Quantum Max Cut on a 4-regular triangle-free graph with 14 vertices and 28 edges

On 14 qubits, hᵢⱼ = (1 − SWAPᵢⱼ)/2 projects on a singlet. Bound the top eigenvalue λ of Σ hᵢⱼ over the 28 edges 1–2, 1–4, 1–11, 1–13, 2–3, 2–5, 2–12, 3–4, 3–6, 3–8, 4–5, 4–12, 5–6, 5–8, 6–7, 6–9, 7–8, 7–10, 7–14, 8–9, 9–10, 9–14, 10–11, 10–13, 11–12, 11–14, 12–13, 13–14.

Bounds are rounded outwards (lower ones down, upper ones up). Percentages come from the printed bounds, and the share of λ that the matching achieves is rounded down.

Any state's score bounds λ from below. A maximum cut, {1,3,5,7,9,10,12,14} | {2,4,6,8,11,13}, misses 7–10, 7–14, 9–10, 9–14, and scores 24/2 as a product state. Singlets on the matching 1–13, 2–12, 3–4, 5–6, 7–8, 9–10, 11–14 leave 1/4 on the other edges, and score 7 + 21/4 = 12.25.

From above, a star of d edges has Σh ≤ (d+1)/2, so the positive parts of 2⟨h⟩ − 1 form a fractional matching. Its dual, yᵢ + yⱼ ≥ 1 with y = 1/2 on every vertex, gives λ ≤ (28 + 7)/2 = 17.5.

Squares of Hermitian operators are nonnegative, and expand by h² = h and {hᵢⱼ, hᵢₖ} = (hᵢⱼ + hᵢₖ − hⱼₖ)/2. Images are under the 1792 symmetries generated by (7 9), (11 13), (10 14), (6 8), (3 5), (1 2)(3 11)(4 12)(5 13)(6 10)(8 14), (2 4) and (1 11 10 7 6 3 2)(4 12 13 14 9 8 5).
  (5 − 2(h₁,₂ + h₁,₄ + h₁,₁₁ + h₁,₁₃))² = 25 − 10(h₁,₂ + h₁,₄ + h₁,₁₁ + h₁,₁₃) − 2(h₂,₄ + h₂,₁₁ + h₂,₁₃ + h₄,₁₁ + h₄,₁₃ + h₁₁,₁₃), weight 1, 14 images
The weighted sum is ≥ 0, with constant 14×25 = 350. Dropping non-edges, each coefficient of −h should reach 20:
  28 edges like 1–2: 2×10 = 20
So λ ≤ 350/20 = 17.5.

Diagonalization certifies 16.5721 ≤ λ ≤ 16.5722. Measured from the lower end, the stars are 5.6% off and these squares 5.6%. At level k of a hierarchy, a semidefinite program finds the best sum of squares of degree-k polynomials in Paulis or swaps:
  Pauli level 1 (4 moments): λ ≤ 25.9204, 56% off
  swap level 1 (40 moments): λ ≤ 16.7933, 1.3% off
  Pauli level 2 (40 moments, 0.1 s): λ ≤ 16.6377, 0.40% off

Uncertified ⟨h⟩ at swap level 1 (in brackets, the top eigenstate), for one edge of each symmetry class: 0.60 (0.59) on 1–2.

Total spin 7 scores 0. For each lower total spin S, the top eigenvalue, and its bound from swap level 1 with ⟨hS²⟩ = S(S+1)⟨h⟩ imposed:
  S = 6, irrep [13,1], dimension 14 − 1 = 13: x/2 ≈ 3.802, where x³ − 14x² + 56x − 56 = 0; bound 3.982
  S = 5, irrep [12,2], dimension 91 − 14 = 77: 7.247; bound 7.735
  S = 4, irrep [11,3], dimension 364 − 91 = 273: 10.145; bound 10.860
  S = 3, irrep [10,4], dimension 1001 − 364 = 637: 12.529; bound 13.274
  S = 2, irrep [9,5], dimension 2002 − 1001 = 1001: 14.391; bound 15.084
  S = 1, irrep [8,6], dimension 3003 − 2002 = 1001: 15.715; bound 16.279
  S = 0, irrep [7,7], dimension 3432 − 3003 = 429: 16.572; bound 16.788
Only S = 0 has a bound reaching λ.

By the printed squares alone, the matching achieves 12.25/17.5 ≥ 70.0% of λ.